Replacing the long-range repulsion in butalene by a short-range lower bound

The molecule is C₆H₄, with the SMILES C1=CC2=C1C=C2. Its six carbons, numbered in that order, have one π orbital each, and the seven bonds are 1–2–3–4–5–6, 1–4 and 3–6. The Hamiltonian is H = −t Σ hᵢⱼ + U Σ nᵢ↑nᵢ↓ + Σ Vᵢⱼ(nᵢ − 1)(nⱼ − 1), where hᵢⱼ = Σσ (c†ᵢσ cⱼσ + h.c.) hops along a bond. Here t = 2.4 eV and U = 11.13 eV. The geometry is idealized as flat, with bonds of 1.4 Å and regular rings. The last sum has each pair of atoms once. At r Å apart, Vᵢⱼ is the Mataga–Nishimoto form U/(1 + Ur/14.4) rounded to 0.01 eV, which at the shortest distances gives 5.35 eV at 1.40 Å, 4.40 eV at 1.98 Å and 3.52 eV at 2.80 Å.

E₀ is the lowest energy of this finite Pariser–Parr–Pople model with six π electrons. How much of the repulsion can a short-range model keep, while staying below it as an operator?

Bounds are rounded outwards (lower ones down, upper ones up), and the uniform repulsion W is rounded down. Errors come from the printed numbers.

Up to one-body terms the repulsion is ½Σᵢⱼ Vᵢⱼnᵢnⱼ, with Vᵢᵢ = U. Its rows for inequivalent atoms are:
atom 1: 11.13, 5.35, 4.40, 5.35, 3.52, 3.25
atom 3: 4.40, 5.35, 11.13, 5.35, 4.40, 5.35

Put xᵢ = nᵢ − 1, so that Σxᵢ = 0; all eigenvalues below are on such neutral vectors. If V − W is positive semidefinite on them, dropping ½x·(V − W)x can only lower the energy. This is Onsager's argument, and it leaves the repulsion W and a one-body potential. The simpler model's ground state, tried in the full H, also gives an upper bound. A uniform on-site W can be as large as V's least eigenvalue, 4.565 eV, whose charge pattern is (0.34, −0.34, 0.52, −0.52, 0.34, −0.34). With W = 4.56 eV, the dropped term's mean in H's numerical ground state is spread over V's eigenvectors as follows.

eigenvalue v | ⟨x²⟩ along it | ½(v − 4.56)⟨x²⟩
4.565 | 0.5282 | 0.001
5.510 | 0.3597 | 0.171
5.737 | 0.4384 | 0.258
7.265 | 0.1948 | 0.263
9.710 | 0.2039 | 0.525

A small semidefinite program then chooses, for each of two ranges, a W that is positive semidefinite on neutral vectors and makes that mean nearly least, and V − W ⪰ 0 is checked exactly after rounding. The table has one entry of each symmetry class where some W isn't 0.

atom or pair | V | W on-site | W up to one bond
1 | 11.13 | 5.07 | 7.60
3 | 11.13 | 3.92 | 5.40
1–2 | 5.35 | 0 | 2.10
1–4 | 5.35 | 0 | 0.73
3–4 | 5.35 | 0 | −0.20

Each interacting model's energy is certified by Cholesky factorization in every spin sector, in about 0.05 s. The best determinant found, which breaks spin symmetry with |n↑ − n↓| up to 0.61, gives −9.988 eV, which is 1.247 eV above the last row's upper bound. Errors are measured from that bound, as shares of this correlation energy.

W | largest eigenvalue of V − W | dropped term's mean in H's state | Σ⟨nᵢ↑nᵢ↓⟩ in the simpler model | E₀ ≥ | E₀ ≤ | lower bound's error
none (Hartree) | 9.71 | 5.152 | 1.50 | −18.377 | −9.181 | 573%
uniform on-site | 5.15 | 1.218 | 1.02 | −12.625 | −11.030 | 111%
on-site | 4.64 | 1.120 | 1.01 | −12.506 | −11.059 | 102%
up to one bond | 0.73 | 0.094 | 0.87 | −11.332 | −11.234 | 7.8%
all of V | 0.00 | 0.000 | 0.86 | −11.236 | −11.235 | –

Cutting V off in the fluctuations x, while keeping the one-body potential, isn't safe. Taking U alone or U and the bonds' Vᵢⱼ as W leaves least eigenvalues of −6.57 and −6.77 eV in V − W, and gives energies of about −7.882 and −12.670 eV, the first of which is above E₀.